A stack of six layers of electrons and holes

Fermions with the Coulomb interaction fill parallel planes, each with density 1/(πr_s²) and a neutralizing background in that plane, with no tunnelling. In Hartree units, we bound the ground-state energy per particle, ε, for d = 0.5, 0.8 and 2.

Layer | Height z | Charge | r_s | Flavours | Principal masses
1 | 0 | −1 | 1.5 | 1 | 1, 4
2 | d | −1 | 1 | 2 | 0.5
3 | 2d | −1 | 0.8 | 2 | 1
4 | 3d | 1 | 0.6 | 2 | 2, 10
5 | 4d | 1 | 2 | 4 | 0.5
6 | 5d | 1 | 1 | 6 | 5

Bounds on ε are rounded outwards (lower ones down, upper ones up). Gaps and the trial's gain come from the printed numbers.

A layer with ν flavours has kinetic energy at least t = 1/(ν m r_s²), and its Fermi sea has the exchange energy −8/(3π√ν r_s), with m the masses' geometric mean and exchange reduced by the ellipse. From above, each layer is independently a sea, a polarized sea or a crystal (a polarized determinant of Gaussians on a triangular lattice). Let x be its share of the particles.

Layer | Share x | t | Exchange | Best state | Kinetic | Potential
1 | 64/1013 | 0.2222 | −0.549 | sea | 0.2222 | −0.5493
2 | 144/1013 | 1.0000 | −0.600 | sea | 1.0000 | −0.6002
3 | 225/1013 | 0.7812 | −0.750 | sea | 0.7813 | −0.7503
4 | 400/1013 | 0.3106 | −0.961 | polarized | 0.6211 | −1.3595
5 | 36/1013 | 0.1250 | −0.212 | sea | 0.1250 | −0.2122
6 | 144/1013 | 0.0333 | −0.347 | crystal | 0.2519 | −0.9167
So Σxt = 0.4615 and ε ≤ −0.346.

From below (Onsager, Lieb–Narnhofer), smear each charge of layer i, and its background, over a ball of radius Rᵢ, and let zᵢⱼ be the layers' distances. By Newton's theorem that can only lower repulsion, and leaves attraction alone if Rᵢ + Rⱼ ≤ zᵢⱼ. The smeared energy is positive, once the self-energies 3x/(5R) are added. A sheet's potential is −2πn|z|, so unsmearing the backgrounds costs xᵢ⟨|zᵢⱼ + h − h′| − zᵢⱼ⟩/r_s,j² for each ordered pair of layers, h and h′ being heights in their balls. Within a layer that's 18xR/(35r_s²). For hollow shells 3/5 and 18/35 become 1/2 and 2/3.

d = 0.5 | 1 | 2 | 3 | 4 | 5 | 6
R | 0.98 | 0.72 | 0.22 | 0.28 | 0.74 | 0.96
R/r_s | 0.65 | 0.72 | 0.28 | 0.47 | 0.37 | 0.96
self-energy | 0.0387 | 0.1185 | 0.6058 | 0.8461 | 0.0288 | 0.0888
own background | 0.0142 | 0.0526 | 0.0393 | 0.1579 | 0.0034 | 0.0702
Opposite charges about touch for 2–4 (0.72 + 0.28 ≤ 1), 3–4 (0.22 + 0.28 ≤ 0.5) and 2–5 (0.72 + 0.74 ≤ 1.5). The overlap 1–2 (0.98 + 0.72 > 0.5) costs 0.0134, 5–6 (0.74 + 0.96 > 0.5) costs 0.0075, 2–3 (0.72 + 0.22 > 0.5) costs 0.0065, 4–5 (0.28 + 0.74 > 0.5) costs 0.0040 and 4–6 (0.28 + 0.96 > 1) costs 0.0003. The remaining overlap 1–3 costs less than 0.0001. So ε ≥ 0.4615 − 1.7267 − 0.3376 − 0.0318, which certifies −1.635.

d = 0.8 | 1 | 2 | 3 | 4 | 5 | 6
R | 1.11 | 0.9 | 0.38 | 0.42 | 0.94 | 1.02
R/r_s | 0.74 | 0.90 | 0.48 | 0.70 | 0.47 | 1.0
self-energy | 0.0342 | 0.0948 | 0.3507 | 0.5641 | 0.0227 | 0.0836
own background | 0.0160 | 0.0658 | 0.0678 | 0.2369 | 0.0043 | 0.0746
Opposite charges about touch for 3–4 (0.38 + 0.42 ≤ 0.8). The overlap 1–2 (1.11 + 0.9 > 0.8) costs 0.0077, 5–6 (0.94 + 1.02 > 0.8) costs 0.0039, 2–3 (0.9 + 0.38 > 0.8) costs 0.0026 and 4–5 (0.42 + 0.94 > 0.8) costs 0.0018. So ε ≥ 0.4615 − 1.1501 − 0.4654 − 0.0160, which certifies −1.170.

d = 2 | 1 | 2 | 3 | 4 | 5 | 6
R | 1.57 | 1.07 | 0.86 | 0.65 | 1.8 | 1.07
R/r_s | 1.0 | 1.1 | 1.1 | 1.1 | 0.90 | 1.1
self-energy | 0.0241 | 0.0797 | 0.1550 | 0.3645 | 0.0118 | 0.0797
own background | 0.0227 | 0.0782 | 0.1535 | 0.3667 | 0.0082 | 0.0782
The overlap 5–6 (1.8 + 1.07 > 2) costs 0.0003 and 1–2 (1.57 + 1.07 > 2) costs 0.0002. The remaining overlap 4–5 costs less than 0.0001. So ε ≥ 0.4615 − 0.7148 − 0.7075 − 0.0006, which certifies −0.962.

ε ≥ | d = 0.5 | d = 0.8 | d = 2
equal shells | −1.833 (R = 0.25) | −1.260 (R = 0.4) | −1.073 (R = 0.65)
unequal shells | −1.471 | −1.126 | −1.017
unequal balls | −1.635 | −1.170 | −0.962
best gap/0.808, the trial's gain over Σxt | 139% | 97% | 76%